Two-electron density-matrix bounds for SAlO, (7e, 7o)

The model geometry is linear, with these bond lengths in Å: Al–O 1.67; Al–S 2.05. H is the Coulomb Hamiltonian of 7 electrons in the 7 natural orbitals of a ²B₂ CASSCF/cc-pVTZ solution, with 15 inner orbitals (10 a₁, 3 b₁, 2 b₂) kept full. This finite model is defined by its integrals in double precision, and its lower bounds say nothing about the continuum.

Orbitals (C2v labels; main atomic weights; outer means beyond the valence shells):
1 (a₁): σ(Al–O); O 2p 77%, Al 3s 14%
2 (b₁): π(Al–O); O 2p 85%, Al 3p 13%
3 (b₂): π(Al–O); O 2p 82%, Al 3p 17%
4 (b₂): S 3pπ
5 (b₂): π*(Al–O); Al 3p 52%, O 2p 14%, non-valence 32%
6 (a₁): σ*(Al–O); Al 3s 44%, O 2p 17%, non-valence 22%
7 (b₁): partly outer π

The determinant Φ with occupations |2221000⟩ and unpaired spins up lies at −714.3331 hartree. E is H's lowest doublet eigenvalue, in millihartree (mEh) from there, and −E will be called the correlation energy. How closely does each positivity condition bound E, and what does it forbid?

Energy bounds are rounded outwards (lower ones down, upper ones up). The gaps and percentages that follow come from the printed numbers, and are rounded down where marked ≥.

⟨H⟩ is linear in the one- and two-electron density matrices (the moments), so its minimum under conditions that every state obeys is a lower bound, here certified in interval arithmetic. The minimizing moments are called the optimum. With annihilators a, occupations n = a†a and their total N, ⟨B†B⟩ ≥ 0 for any linear combination B of monomials aa (D), a†a† (Q) or a†a (G). For aaa (T1) or a†aa (T2), the three-electron terms cancel in ⟨B†B + BB†⟩ ≥ 0. With S_z = S = 1/2, the sum rules are ⟨X(N↑ − 4)⟩ = ⟨X(N↓ − 3)⟩ = ⟨XS₊⟩ = 0 for X = 1 or a†a. They fix 6 ↑↑, 12 ↑↓ and 3 ↓↓ electron pairs, and 3, 12 and 6 hole pairs. The 503 distinct moments fill blocks of these sizes.
operators | A₁ | A₂ | B₁ | B₂
D, Q, ΔS_z = 0 | 17 | 12 | 8 | 12
D, Q, ΔS_z = ±1 | 5 | 6 | 4 | 6
G, ΔS_z = 0 | 34 | 24 | 16 | 24
G, ΔS_z = ±1 | 17 | 12 | 8 | 12
T1, ΔS_z = ±1/2 | 36 | 36 | 36 | 39
T1, ΔS_z = ±3/2 | 8 | 12 | 8 | 7
T2, ΔS_z = ±1/2 | 122 | 108 | 122 | 138
T2, ΔS_z = ±3/2 | 36 | 36 | 36 | 39

H couples Φ by V = 247 mEh to a function with occupations |1211110⟩ that lies Δ = 1543 above it, so those two alone reach about Δ/2 − √(V² + Δ²/4) = −39. Full CI (208 ²B₂ functions) gives a state Ψ with the leading weights |2221000⟩ 0.934, |1211110⟩ 0.012, |2111101⟩ 0.012, |1121011⟩ 0.011, |2201200⟩ 0.0086, |2021002⟩ 0.0079 and occupations 1.956, 1.956, 1.951, 1.002, 0.047, 0.045, 0.044. Ψ proves E ≤ −131.553 and is numerically exact, so a lower bound's gap to that is its own slack. Among cheaper upper bounds, CISD (47 functions) gives −121.7, CISDT (123 functions) gives −122.6 and CISDTQ (185 functions) gives −131.18, with excitations counted by orbital occupations.

In the ladder, Pauli caps each spin orbital at one electron. An eigenvalue is the least value of a condition's mean square over B with coefficients of norm 1, and the last column has those below −10⁻⁵ of the next two conditions, at each optimum.
conditions | E ≥ | gap | gap over −E | seconds | eigenvalues
D | −3388 | 3256.447 | 2475% | 0.1 | Q −2.5, G −8.9
D+Pauli | −2416 | 2284.447 | 1737% | 0.1 | Q −1.0, G −3.6
DQ | −920 | 788.447 | 599% | 0.1 | G −1.4, T1 −0.36
DG | −140.08 | 8.527 | 6.5% | 0.3 | Q −0.034, T1 −0.028
DQG | −135.86 | 4.307 | 3.3% | 0.3 | T1 −0.0025, T2 −0.0034
DQG+T1 | −135.02 | 3.467 | 2.6% | 0.7 | T2 −0.0015
DQG+T2 | −132.311 | 0.758 | 0.58% | 4.0 | –
DQG+T1+T2 | −132.311 | 0.758 | 0.58% | 4.6 | –

D alone lets orbital 4 [S 3pπ] hold 3.42 electrons, and Pauli closes 30% of the D gap.

The D+Pauli optimum violates Q, for example on orbital 4 [S 3pπ]. For B = a†₄↑a†₄↓, B†B = (1−n₄↑)(1−n₄↓) = 1 − n₄↑ − n₄↓ + n₄↑n₄↓ has the rounded mean 0.000 in Ψ, but −0.956 in that optimum. In all, Q closes 65% of the D+Pauli gap. Imposing this inequality alone gives E ≥ −1988, or 29% of the gain from Q.

The DQ optimum violates G, for example on orbitals 1 [σ(Al–O)], 4 [S 3pπ] and 6 [σ*(Al–O)]. Take B₁ = a†₄↑a₁↓ and B₂ = a†₄↑a₆↓.
rounded mean of | Ψ | DQ
B₁†B₁ = n₁↓(1−n₄↑) = n₁↓ − n₁↓n₄↑ | 0.001 | 0.087
B₂†B₂ = (1−n₄↑)n₆↓ = n₆↓ − n₄↑n₆↓ | 0.000 | 0.078
B₁†B₂ = (1 − n₄↑)a†₁↓a₆↓ | 0.000 | −0.222
In the last column the cross term's size exceeds the Cauchy–Schwarz limit √(0.087×0.078) = 0.082. For B = B₁ + B₂, ⟨B†B⟩ = 0.087 + 0.078 − 2×0.222 = −0.279, against 0.001 in Ψ. In all, G closes 99.5% of the DQ gap. Imposing this 2×2 block alone gives E ≥ −915, or 0.6% of the gain from G. All of G on these 3 orbitals gives E ≥ −891, or 3.7% of that gain.

The DG optimum violates Q, for example on orbitals 2 [π(Al–O)] and 7 [partly outer π]. Take B₁ = a†₇↑a†₇↓ and B₂ = a†₂↑a†₂↓.
rounded mean of | Ψ | DG
B₁†B₁ = (1−n₇↑)(1−n₇↓) = 1 − n₇↑ − n₇↓ + n₇↑n₇↓ | 0.965 | 0.966
B₂†B₂ = (1−n₂↑)(1−n₂↓) = 1 − n₂↑ − n₂↓ + n₂↑n₂↓ | 0.010 | 0.005
B₁†B₂ = a₇↓a₇↑a†₂↑a†₂↓ = a†₂↑a†₂↓a₇↓a₇↑ | −0.092 | −0.108
In the last column the cross term's size exceeds the Cauchy–Schwarz limit √(0.966×0.005) = 0.069. For B = B₁ + 7B₂, ⟨B†B⟩ = 0.966 + 49×0.005 − 14×0.108 = −0.301, against 0.167 in Ψ. In all, Q closes 49% of the DG gap. Imposing this 2×2 block alone gives E ≥ −139.76, or 7.6% of the gain from Q. All of Q on these 2 orbitals gives E ≥ −139.74, or 8.1% of that gain.

The DQG optimum violates T1, for example on orbitals 1 [σ(Al–O)], 2 [π(Al–O)] and 7 [partly outer π]. Take B₁ = a₇↓a₁↓a₁↑ and B₂ = a₇↓a₂↓a₂↑ (braces are anticommutators).
rounded mean of | Ψ | DQG
{B₁†, B₁} = n₁↑n₁↓n₇↓ + (1−n₁↑)(1−n₁↓)(1−n₇↓) = 1 − n₁↑ − n₁↓ − n₇↓ + n₁↑n₁↓ + n₁↑n₇↓ + n₁↓n₇↓ | 0.0231 | 0.0230
{B₂†, B₂} = n₂↑n₂↓n₇↓ + (1−n₂↑)(1−n₂↓)(1−n₇↓) | 0.0008 | −0.0001
{B₁†, B₂} = [n₇↓ + (1−n₇↓)]a†₁↑a†₁↓a₂↓a₂↑ = a†₁↑a†₁↓a₂↓a₂↑ | 0.0033 | 0.0047
The last column's −0.0001 for B₂ is already impossible, and the cross term makes it worse. For B = B₁ − 3B₂, ⟨B†B + BB†⟩ = 0.0230 − 9×0.0001 − 6×0.0047 = −0.0061, against 0.0105 in Ψ. In all, T1 closes 20% of the DQG gap. Imposing this 2×2 block alone gains next to nothing. All of T1 on these 3 orbitals gives E ≥ −135.81, or 6.0% of the gain from T1.

The DQG optimum violates T2, for example on orbitals 1 [σ(Al–O)], 2 [π(Al–O)], 6 [σ*(Al–O)] and 7 [partly outer π]. Take B₁ = a†₂↑a₁↓a₁↑ and B₂ = a†₇↑a₆↑a₁↓.
rounded mean of | Ψ | DQG
{B₁†, B₁} = n₁↑n₁↓(1−n₂↑) + (1−n₁↑)(1−n₁↓)n₂↑ = n₂↑ + n₁↑n₁↓ − n₁↑n₂↑ − n₁↓n₂↑ | 0.0239 | 0.0232
{B₂†, B₂} = n₁↓n₆↑(1−n₇↑) + (1−n₁↓)(1−n₆↑)n₇↑ | 0.0149 | 0.0154
{B₁†, B₂} = −[n₁↓ + (1−n₁↓)]a†₁↑a†₇↑a₆↑a₂↑ = −a†₁↑a†₇↑a₆↑a₂↑ | 0.0175 | 0.0194
In the last column the cross term's size exceeds the Cauchy–Schwarz limit √(0.0232×0.0154) = 0.0189. For B = 3B₁ − 4B₂, ⟨B†B + BB†⟩ = 9×0.0232 + 16×0.0154 − 24×0.0194 = −0.0104, against 0.0335 in Ψ. In all, T2 closes 82% of the DQG gap. Imposing this 2×2 block alone gains next to nothing. All of T2 on these 4 orbitals gives E ≥ −135.63, or 6.5% of the gain from T2.

The DQG+T1 optimum violates T2, for example on orbitals 1 [σ(Al–O)], 2, 3 [π(Al–O)], 5 [π*(Al–O)], 6 [σ*(Al–O)] and 7 [partly outer π]. Take B₁ = a†₂↓a₇↑a₃↑, B₂ = a†₁↓a₆↑a₃↑, B₃ = a†₇↓a₇↑a₅↑ and B₄ = a†₆↓a₆↑a₅↑, with {B₁†, B₄} = {B₂†, B₃} = 0.
rounded mean of | Ψ | DQG+T1
{B₁†, B₁} = (1−n₂↓)n₃↑n₇↑ + n₂↓(1−n₃↑)(1−n₇↑) = n₂↓ − n₂↓n₃↑ − n₂↓n₇↑ + n₃↑n₇↑ | 0.025011 | 0.027752
{B₂†, B₂} = (1−n₁↓)n₃↑n₆↑ + n₁↓(1−n₃↑)(1−n₆↑) | 0.024573 | 0.027344
{B₃†, B₃} = n₅↑n₇↑(1−n₇↓) + (1−n₅↑)(1−n₇↑)n₇↓ | 0.010135 | 0.010461
{B₄†, B₄} = n₅↑n₆↑(1−n₆↓) + (1−n₅↑)(1−n₆↑)n₆↓ | 0.009305 | 0.009104
{B₁†, B₂} = −[n₃↑ + (1−n₃↑)]a†₁↓a†₇↑a₆↑a₂↓ = −a†₁↓a†₇↑a₆↑a₂↓ | 0.004843 | 0.005251
{B₁†, B₃} = [n₇↑ + (1−n₇↑)]a†₃↑a†₇↓a₅↑a₂↓ = a†₃↑a†₇↓a₅↑a₂↓ | −0.013336 | −0.014654
{B₂†, B₄} = [n₆↑ + (1−n₆↑)]a†₃↑a†₆↓a₅↑a₁↓ = a†₃↑a†₆↓a₅↑a₁↓ | −0.012649 | −0.014151
{B₃†, B₄} = [n₅↑ + (1−n₅↑)]a†₆↓a†₇↑a₇↓a₆↑ = a†₆↓a†₇↑a₇↓a₆↑ | −0.003005 | −0.003446
For B = 3B₁ + 4B₂ + 7B₃ + 9B₄, the last column gives ⟨B†B + BB†⟩ = 9×0.027752 + 16×0.027344 + 49×0.010461 + 81×0.009104 + 24×0.005251 − 42×0.014654 − 72×0.014151 − 126×0.003446 = −0.005227, against 0.135349 in Ψ. In all, T2 closes 78% of the DQG+T1 gap. Imposing this 4×4 block alone gains next to nothing. All of T2 on these 6 orbitals gives E ≥ −134.10, or 34% of the gain from T2.

The optima's moments, here and above, are uncertified. In this selection, n with no arrow counts both spins, and S is an orbital's spin.
rounded mean of | Ψ | DQG+T1+T2 | DQG+T1 | DQG | DQ
n₁ | 1.956 | 1.955 | 1.953 | 1.952 | 1.587
n₂ | 1.956 | 1.955 | 1.952 | 1.952 | 1.496
n₃ | 1.951 | 1.950 | 1.947 | 1.947 | 1.507
n₄ | 1.002 | 1.002 | 1.002 | 1.002 | 1.108
n₅ | 0.047 | 0.048 | 0.050 | 0.052 | 0.419
n₆ | 0.045 | 0.046 | 0.048 | 0.049 | 0.468
n₇ | 0.044 | 0.045 | 0.047 | 0.048 | 0.414
a†₅↑a†₅↓a₃↓a₃↑ | −0.095 | −0.096 | −0.100 | −0.097 | −0.280
a†₇↑a†₇↓a₂↓a₂↑ | −0.092 | −0.093 | −0.096 | −0.094 | −0.254
a†₆↑a†₆↓a₁↓a₁↑ | −0.091 | −0.092 | −0.095 | −0.088 | −0.226
S₂·S₇ | −0.016 | −0.016 | −0.017 | −0.017 | −0.024
S₃·S₅ | −0.016 | −0.015 | −0.017 | −0.016 | −0.019

So −132.311 ≤ E ≤ −131.553. CISD provably holds at least 121.7/135.86 ≥ 89.5% of the correlation energy by DQG, and 121.7/132.311 ≥ 91.9% by DQG+T1+T2.